Which importance score picks the best cubic operators

Example 1: molecular silicon dioxide with its Si–O3 bond stretched to 2.75 Å, in 6-31G

Molecular silicon dioxide (O₂Si, SMILES O=[Si]=O, with its heavy atoms numbered from the left), with its Si–O3 bond stretched from 1.49 to 2.75 Å. Its nuclei are fixed at these points, in Å:
O1 0 0 1.827
Si 0 0 0.336
O3 0 0 −2.414
We keep 16 electrons in 24 localized RHF/6-31G orbitals, and freeze 14 core electrons. Filled in Hartree–Fock: 1 = sp(O1), 2 = σ(O1–Si), 3 = πx(O1–Si), 4 = πy(O1–Si), 5 = s(Si), 6 = s(O3), 7 = px(O3), 8 = py(O3). Empty: 9 = σ*(O1–Si), 10 = πx*(O1–Si), 11 = πy*(O1–Si), 12 = pz(O3). Outer (empty, and beyond the valence shells): 13–16 = s, px, py, pz on O1; 17–20 = s, px, py, pz on Si; 21–24 = s, px, py, pz on O3.

H is the Hamiltonian in these orbitals, defined by its integrals rounded to doubles, and E₀ is its lowest singlet energy, in this finite basis and not the continuum. Energies are in millihartree, measured from the Hartree–Fock energy, rounded to −438.36132 hartree. Hartree–Fock means the solution that our iterations reach, which need not be the lowest. Bounds are proved, rounding errors included, and other numbers are only computed. The bounds are rounded outwards, and the windows between them come from the printed numbers. A solve can stop short of its optimum, usually by under 0.1 millihartree, so two solves of the same program can differ slightly.

A lower bound L comes from a semidefinite program that writes H − L as a sum of squares, plus terms that vanish at this electron number and spin. The P, Q and G conditions supply the squares O†O in which O is a sum of terms a_p a_q (P), of terms a†_p a†_q (Q), or of terms a†_p a_q and a constant (G). The T2′ condition supplies (C + u)†(C + u) + (C + v)(C + v)†, whose three-body parts cancel. Here C is a sum of cubic terms a†_p a_q a_r, and u and v are sums of single annihilators. We use the doublet part of T2′, in which C has spin ½ and is a sum of terms E_pq a_r, where E_pq = a†_p↑ a_q↑ + a†_p↓ a_q↓. The dual program minimizes the energy over one- and two-electron density matrices that give the vanishing terms a zero mean and no allowed square a negative one. No real state need have these relaxed density matrices. A square's mean is a quadratic form in its coefficients, so each condition says that this form's matrix has no negative eigenvalue. To write it, we normal-order the terms with respect to Hartree–Fock, and count distinct products of spin-orbital operators as orthonormal.

An upper bound comes from a trial state, for which we try two or more choices of orbitals and starting point, suggested by a rough solve with T2′, and keep the most promising. Apart from the bound, we compute the state's second-order perturbation correction, from a random sample of its terms if there are too many to sum.

A selected-CI trial state of about 500,000 determinants in localized orbitals gives E₀ ≤ −300.8, and second-order perturbation theory would lower its energy by 2.4. P, Q and G give E₀ ≥ −406.4, so the window between the bounds is 105.6 wide.

The whole T2′ matrix has rows for 24³ = 13824 index triples pqr. It gives E₀ ≥ −321.0, a window of 20.2. We now start from no triples, and add them in batches. In each round every score below proposes the remaining triples that it ranks highest, we solve with each proposal, and we keep the one that gains most. The batches' sizes are drawn at random, first as 2% to 4% of all triples and then as 45% to 90% of those that we have, and rounded to one figure. We stop once we have 97% of the whole matrix's gain, or when the next batch, before rounding, would take us past 70% of its triples. The triples pqr and prq go together, with the larger of their scores. We work out the scores with energies in hartree, and add 10⁻⁷ d_p d_q d_r to break ties. Here d_p is how far the trial state's occupation of p lies from Hartree–Fock's, and Γ_ps,qr = Σ_στ ⟨a†_pσ a†_sτ a_rτ a_qσ⟩ is the two-electron density matrix.
- least change: the least of d_p, d_q and d_r.
- relaxed Γ: the sum of Γ_ps,qr² over s in the present relaxed density matrices, for p and s different from q and r.
- trial Γ: the sum of Γ_ps,qr² over s in the trial state, for p and s different from q and r.
- eigenvectors: the squared coefficient of the triple in the ten lowest eigenvectors of the whole T2′ matrix at the present relaxed density matrices, each weighted by the size of its eigenvalue, and averaged over pqr and prq.
- weighted eigenvectors: the triple's diagonal element in the whole T2′ matrix at the present relaxed density matrices, times its squared coefficient in the ten lowest eigenvectors, each weighted by the size of its eigenvalue, and averaged over pqr and prq.
- random: a random number.

In order of the orbitals, d = 0.030, 0.028, 0.071, 0.071, 0.074, 0.013, 0.160, 0.159, 0.031, 0.081, 0.081, 0.314, 0.007, 0.011, 0.011, 0.010, 0.008, 0.003, 0.003, 0.005, 0.008, 0.015, 0.015, 0.003.

Before trying a change, we find the lowest and the fifth-lowest eigenvalue of the enlarged T2′ matrix at the present relaxed density matrices, in thousandths. A negative eigenvalue is a violation, and any above −0.05 is shown as 0. For each proposal we also give its two highest triples, and its commonest patterns. A pattern such as e†ff says that p is an empty valence orbital and q and r are filled, and o is outer.

Round 1, with a batch of at most 500 triples.
score | highest triples | patterns | lowest eigenvalue | fifth
least change | (12,12,12) (7,12,12) | f†fe 30%, f†ff 23%, e†fe 18% | −66.8 | −34.2
relaxed Γ | (7,12,10) (8,12,11) | e†ff 22%, o†ff 15%, f†ee 13% | −29.9 | −11.4
trial Γ | (12,7,7) (12,8,8) | f†eo 24%, e†ff 20%, o†ff 19% | −34.2 | −5.6
eigenvectors | (5,5,5) (10,11,5) | f†fe 29%, e†fe 24%, f†ff 17% | −93.7 | −37.2
weighted eigenvectors | (10,5,5) (11,5,5) | f†fe 22%, e†ff 22%, e†fe 17% | −101.3 | −36.7
random | (3,24,23) (6,13,5) | f†fo 14%, o†fo 12%, o†oo 12% | −0.4 | 0
Gains (here and below, from the unrounded bounds), largest first: weighted eigenvectors 10.9, eigenvectors 8.4, least change 6.2, relaxed Γ 4.5, trial Γ 3.1, random 0.00.
The best proposal makes 500 triples and gives E₀ ≥ −395.6, a window of 94.8.

Round 2, with a batch of at most 300 triples.
score | highest triples | patterns | lowest eigenvalue | fifth
least change | (7,12,12) (8,12,12) | f†fe 28%, f†ff 25%, e†fe 23% | −10.7 | −3.3
relaxed Γ | (1,12,10) (1,12,11) | o†ff 25%, f†eo 24%, f†oo 15% | −11.2 | −5.4
trial Γ | (7,12,12) (8,12,12) | f†eo 31%, o†ff 25%, f†oo 16% | −9.3 | −4.3
eigenvectors | (1,5,5) (6,12,12) | f†ff 29%, f†fe 28%, e†fe 15% | −15.3 | −8.5
weighted eigenvectors | (6,12,12) (1,5,5) | f†ff 21%, f†fe 16%, f†eo 15% | −17.6 | −8.8
random | (10,6,4) (19,21,2) | o†fo 17%, f†fo 15%, o†oo 11% | −2.0 | −1.2
Gains, largest first: weighted eigenvectors 11.9, relaxed Γ 9.5, eigenvectors 7.0, trial Γ 6.0, least change 0.86, random 0.63.
The best proposal makes 799 triples and gives E₀ ≥ −383.6, a window of 82.8.

Round 3, with a batch of at most 700 triples.
score | highest triples | patterns | lowest eigenvalue | fifth
least change | (7,12,12) (8,12,12) | f†fe 32%, f†ff 29%, e†fe 16% | −5.8 | −3.8
relaxed Γ | (22,8,7) (23,8,7) | o†ff 24%, f†eo 23%, f†oo 12% | −8.2 | −5.6
trial Γ | (7,12,12) (8,12,12) | o†ff 24%, f†eo 22%, f†oo 15% | −7.7 | −6.2
eigenvectors | (6,7,7) (6,8,8) | f†fo 17%, e†fo 15%, f†fe 13% | −12.2 | −8.6
weighted eigenvectors | (23,8,7) (22,8,7) | f†fo 17%, f†eo 13%, f†ff 12% | −14.1 | −9.9
random | (8,13,10) (15,23,20) | o†fo 17%, f†fo 14%, o†oo 13% | −2.7 | −1.5
Gains, largest first: weighted eigenvectors 23.1, trial Γ 22.9, relaxed Γ 20.3, eigenvectors 17.3, least change 3.0, random 2.4.
The best proposal makes 1499 triples and gives E₀ ≥ −360.6, a window of 59.8.

Round 4, with a batch of at most 1000 triples.
score | highest triples | patterns | lowest eigenvalue | fifth
least change | (12,8,7) (8,7,7) | f†fe 18%, f†ff 16%, f†fo 11% | −3.9 | −2.1
relaxed Γ | (1,12,11) (7,23,22) | o†ff 21%, f†oo 20%, f†eo 18% | −5.4 | −3.3
trial Γ | (7,8,8) (8,7,7) | o†ff 20%, f†eo 20%, f†oo 19% | −4.2 | −3.2
eigenvectors | (6,6,6) (21,21,4) | o†fo 28%, o†eo 17%, e†fo 12% | −5.5 | −4.4
weighted eigenvectors | (8,7,7) (7,8,8) | o†ff 14%, o†fe 13% | −7.7 | −5.1
random | (24,13,6) (24,13,9) | o†fo 20%, o†oo 13%, o†eo 11% | −2.4 | −1.5
Gains, largest first: weighted eigenvectors 20.8, eigenvectors 16.3, relaxed Γ 14.5, trial Γ 13.5, random 3.9, least change 3.6.
The best proposal makes 2498 triples and gives E₀ ≥ −339.8, a window of 39.0.

Round 5, with a batch of at most 2000 triples.
score | highest triples | patterns | lowest eigenvalue | fifth
least change | (12,8,7) (10,12,8) | f†fo 15%, f†ff 13%, f†fe 11% | −2.2 | −1.5
relaxed Γ | (10,7,2) (11,8,2) | f†oo 23%, o†ff 16%, f†eo 14% | −2.6 | −2.0
trial Γ | (5,23,12) (10,7,2) | f†oo 18%, o†ff 14%, f†eo 14% | −2.8 | −2.0
eigenvectors | (16,10,9) (10,14,4) | o†fo 35%, o†eo 21%, o†oo 13% | −3.9 | −3.3
weighted eigenvectors | (3,9,1) (16,10,9) | o†fo 14%, f†fo 14%, e†fo 12% | −4.4 | −3.5
random | (2,22,9) (17,16,7) | o†fo 21%, o†oo 15%, f†fo 13% | −1.5 | −1.2
Gains, largest first: weighted eigenvectors 13.1, eigenvectors 11.8, trial Γ 8.5, relaxed Γ 7.6, least change 3.9, random 3.7.
The best proposal makes 4498 triples and gives E₀ ≥ −326.7, a window of 25.9.

Round 6, with a batch of at most 3000 triples.
score | highest triples | patterns | lowest eigenvalue | fifth
least change | (12,8,7) (10,12,8) | f†fo 17%, o†fo 12% | −0.8 | −0.4
relaxed Γ | (11,8,2) (10,7,2) | f†oo 21%, f†fo 15%, o†fo 14% | −1.2 | −0.8
trial Γ | (5,23,12) (10,7,2) | f†oo 20%, f†fo 15%, o†fo 14% | −0.9 | −0.7
eigenvectors | (6,8,7) (21,23,7) | o†fo 38%, o†oo 24%, o†eo 17% | −1.3 | −1.0
weighted eigenvectors | (6,8,7) (8,12,9) | o†fo 25%, o†eo 12%, o†oo 10% | −1.6 | −1.2
random | (19,17,16) (9,22,22) | o†fo 22%, o†oo 16%, f†fo 10% | −0.8 | −0.5
Gains, largest first: weighted eigenvectors 4.0, trial Γ 3.5, eigenvectors 3.5, relaxed Γ 3.4, random 2.2, least change 1.4.
The best proposal makes 7498 triples and gives E₀ ≥ −322.7, a window of 21.9.

So 54% of the triples gain 83.7 of the possible 85.4, or 98%.

Example 2: molecular silicon dioxide with its O1–Si and Si–O3 bonds stretched to 1.75 Å, in 6-31G

The definitions and methods carry over from above, with every symbol now referring to this example.

Molecular silicon dioxide (O₂Si, SMILES O=[Si]=O, with its heavy atoms numbered from the left), with its O1–Si and Si–O3 bonds stretched from 1.49 to 1.75 Å. Its nuclei are fixed at these points, in Å:
O1 0 0 1.75
Si 0 0 0
O3 0 0 −1.75
We keep 16 electrons in 24 localized RHF/6-31G orbitals, and freeze 14 core electrons. Filled in Hartree–Fock: 1 = s(O1), 2 = px(O1), 3 = py(O1), 4 = σ(O1–Si), 5 = σ(Si–O3), 6 = s(O3), 7 = px(O3), 8 = py(O3). Empty: 9 = σ*(O1–Si), 10 = px(Si), 11 = py(Si), 12 = σ*(Si–O3). Outer (empty, and beyond the valence shells): 13–16 = s, px, py, pz on O1; 17–20 = s, px, py, pz on Si; 21–24 = s, px, py, pz on O3.

Energies are in millihartree, measured from the Hartree–Fock energy, rounded to −438.42392 hartree.

A selected-CI trial state of about 1 million determinants in natural orbitals gives E₀ ≤ −380.0, and second-order perturbation theory would lower its energy by 3.3. P, Q and G give E₀ ≥ −470.8, so the window between the bounds is 90.8 wide.

The whole T2′ matrix has rows for 24³ = 13824 index triples pqr. It gives E₀ ≥ −389.7, a window of 9.7. We now start from no triples, and add them in batches.
- product: d_p d_q d_r.
- occupied indices: how many of p, q and r are occupied in Hartree–Fock.
- exchange: the exchange integral (pq|qp) times d_r.
- integrals: the sum of (pq|sr)² over s ≠ r.

In order of the orbitals, d = 0.031, 0.077, 0.077, 0.083, 0.083, 0.031, 0.077, 0.077, 0.092, 0.127, 0.127, 0.092, 0.008, 0.014, 0.014, 0.006, 0.003, 0.002, 0.002, 0.007, 0.008, 0.014, 0.014, 0.006.

Round 1, with a batch of at most 400 triples.
score | highest triples | patterns | lowest eigenvalue | fifth
least change | (10,10,10) (10,11,10) | e†fe 30%, f†fe 22%, e†ee 16% | −17.0 | −5.5
product | (10,10,10) (10,11,10) | e†fe 36%, f†fe 20%, f†ee 18% | −16.3 | −7.5
occupied indices | (5,5,5) (4,5,5) | f†ff 100% | −6.5 | −1.9
exchange | (6,10,6) (1,10,1) | o†fo 24%, f†ff 22%, o†eo 20% | −10.4 | −2.7
integrals | (1,9,1) (6,12,6) | o†fo 16%, f†fo 14%, f†ff 14% | −2.6 | −0.8
relaxed Γ | (2,10,9) (3,11,9) | e†ff 34%, f†ee 20%, o†ff 14% | −18.2 | −3.9
random | (17,24,1) (15,17,17) | o†fo 20%, f†fo 13%, o†oo 12% | 0 | 0
Gains (here and below, from the unrounded bounds), largest first: relaxed Γ 3.7, integrals 1.2, product 1.1, least change 1.0, exchange 0.73, occupied indices 0.16, random 0.00.
The best proposal makes 400 triples and gives E₀ ≥ −467.1, a window of 87.1.

Round 2, with a batch of at most 300 triples.
score | highest triples | patterns | lowest eigenvalue | fifth
least change | (10,10,10) (10,11,10) | e†fe 31%, f†fe 29%, e†ee 21% | −20.6 | −11.0
product | (10,10,10) (10,11,10) | e†fe 35%, f†fe 30%, e†ee 21% | −19.2 | −7.3
occupied indices | (5,5,5) (4,5,5) | f†ff 100% | −18.7 | −9.1
exchange | (6,10,6) (1,10,1) | f†ff 30%, f†fe 21%, o†eo 21% | −20.0 | −14.8
integrals | (1,9,1) (6,12,6) | o†fo 19%, f†fo 17%, f†ff 16% | −13.2 | −6.6
relaxed Γ | (2,9,9) (3,9,9) | f†eo 33%, o†ff 19%, e†ff 17% | −14.5 | −6.5
random | (10,24,15) (16,22,17) | o†fo 17%, o†oo 14%, f†fo 11% | −3.3 | −0.5
Gains, largest first: integrals 10.1, relaxed Γ 9.9, exchange 8.6, least change 5.9, occupied indices 5.8, product 4.9, random 0.73.
The best proposal makes 700 triples and gives E₀ ≥ −457.0, a window of 77.0.

Round 3, with a batch of at most 600 triples.
score | highest triples | patterns | lowest eigenvalue | fifth
least change | (10,10,10) (10,11,10) | f†fe 33%, e†fe 23%, f†ff 18% | −20.9 | −15.9
product | (10,10,10) (10,11,10) | f†fe 39%, e†fe 23%, e†ff 11% | −20.3 | −15.2
occupied indices | (4,5,5) (5,5,4) | f†ff 77%, f†fe 18% | −16.6 | −12.0
exchange | (5,10,5) (4,10,4) | o†fo 20%, f†ff 18%, f†fe 15% | −16.8 | −11.4
integrals | (9,14,9) (12,23,12) | f†fo 19%, o†fo 11% | −15.9 | −8.6
relaxed Γ | (3,9,9) (8,12,12) | f†eo 35%, o†ff 21%, f†oo 11% | −21.6 | −5.8
random | (13,18,6) (21,18,7) | o†oo 15%, o†fo 13%, f†oo 12% | −3.4 | −1.5
Gains, largest first: relaxed Γ 21.1, integrals 16.6, exchange 12.0, product 9.6, least change 9.3, occupied indices 7.3, random 2.8.
The best proposal makes 1300 triples and gives E₀ ≥ −436.0, a window of 56.0.

Round 4, with a batch of at most 900 triples.
score | highest triples | patterns | lowest eigenvalue | fifth
least change | (10,10,10) (10,11,10) | f†ff 34%, f†fe 34%, e†fe 17% | −19.6 | −13.7
product | (10,10,10) (10,11,10) | f†fe 37%, f†ff 22%, e†fe 20% | −19.5 | −13.6
occupied indices | (4,5,5) (5,5,4) | f†ff 52%, f†fe 42% | −18.8 | −11.6
exchange | (5,10,5) (4,10,4) | f†ff 17%, o†fo 17%, o†eo 15% | −15.4 | −10.3
integrals | (9,14,9) (12,23,12) | f†fo 14%, o†fo 13%, e†eo 10% | −16.8 | −7.5
relaxed Γ | (17,5,4) (5,17,17) | o†ff 26%, f†eo 19%, f†oo 19% | −15.5 | −7.6
random | (22,13,12) (19,24,11) | o†fo 17%, f†fo 13%, o†oo 12% | −4.6 | −2.0
Gains, largest first: integrals 19.4, exchange 14.3, relaxed Γ 14.0, least change 11.7, product 11.7, occupied indices 9.9, random 4.6.
The best proposal makes 2199 triples and gives E₀ ≥ −416.6, a window of 36.6.

Round 5, with a batch of at most 2000 triples.
score | highest triples | patterns | lowest eigenvalue | fifth
least change | (11,10,10) (10,11,11) | f†ff 20%, f†fe 18%, f†fo 12% | −11.9 | −8.8
product | (11,10,10) (10,11,11) | f†fe 18%, f†ff 17%, o†fe 10% | −11.9 | −8.8
occupied indices | (4,5,5) (5,4,4) | f†fo 40%, f†ff 20%, o†ff 19% | −10.2 | −6.6
exchange | (6,6,2) (1,8,1) | o†fo 17%, f†ff 12%, o†eo 10% | −9.1 | −6.6
integrals | (19,19,10) (13,21,13) | o†oo 15%, o†fo 13%, f†fo 12% | −8.0 | −5.3
relaxed Γ | (18,8,7) (18,3,2) | f†oo 23%, o†ff 19%, f†eo 16% | −12.8 | −7.9
random | (18,19,15) (17,24,2) | o†fo 20%, o†oo 14%, f†fo 12% | −3.9 | −2.2
Gains, largest first: relaxed Γ 18.0, integrals 14.9, exchange 13.6, product 11.2, least change 10.7, occupied indices 10.5, random 6.8.
The best proposal makes 4199 triples and gives E₀ ≥ −398.6, a window of 18.6.

Round 6, with a batch of at most 3000 triples.
score | highest triples | patterns | lowest eigenvalue | fifth
least change | (10,12,11) (11,12,10) | f†fo 19%, o†fo 12% | −4.6 | −2.9
product | (11,12,10) (12,11,10) | f†fo 23%, e†fo 16%, o†fe 15% | −4.3 | −2.7
occupied indices | (2,8,5) (5,8,2) | f†fo 41%, e†fo 14%, o†fe 13% | −3.8 | −2.2
exchange | (6,6,2) (1,8,1) | o†fo 19%, f†fo 15%, o†eo 12% | −4.9 | −3.0
integrals | (19,19,10) (13,21,13) | o†fo 17%, o†oo 16%, o†eo 15% | −4.8 | −3.2
relaxed Γ | (18,10,2) (18,10,7) | f†fo 21%, o†fo 13%, e†fo 13% | −3.1 | −2.6
random | (9,17,7) (6,20,15) | o†fo 24%, o†oo 16%, f†fo 14% | −3.1 | −1.7
Gains, largest first: integrals 7.6, exchange 6.8, relaxed Γ 6.4, product 5.5, least change 4.5, occupied indices 4.4, random 3.7.
The best proposal makes 7198 triples and gives E₀ ≥ −391.0, a window of 11.0.

So 52% of the triples gain 79.8 of the possible 81.1, or 98%.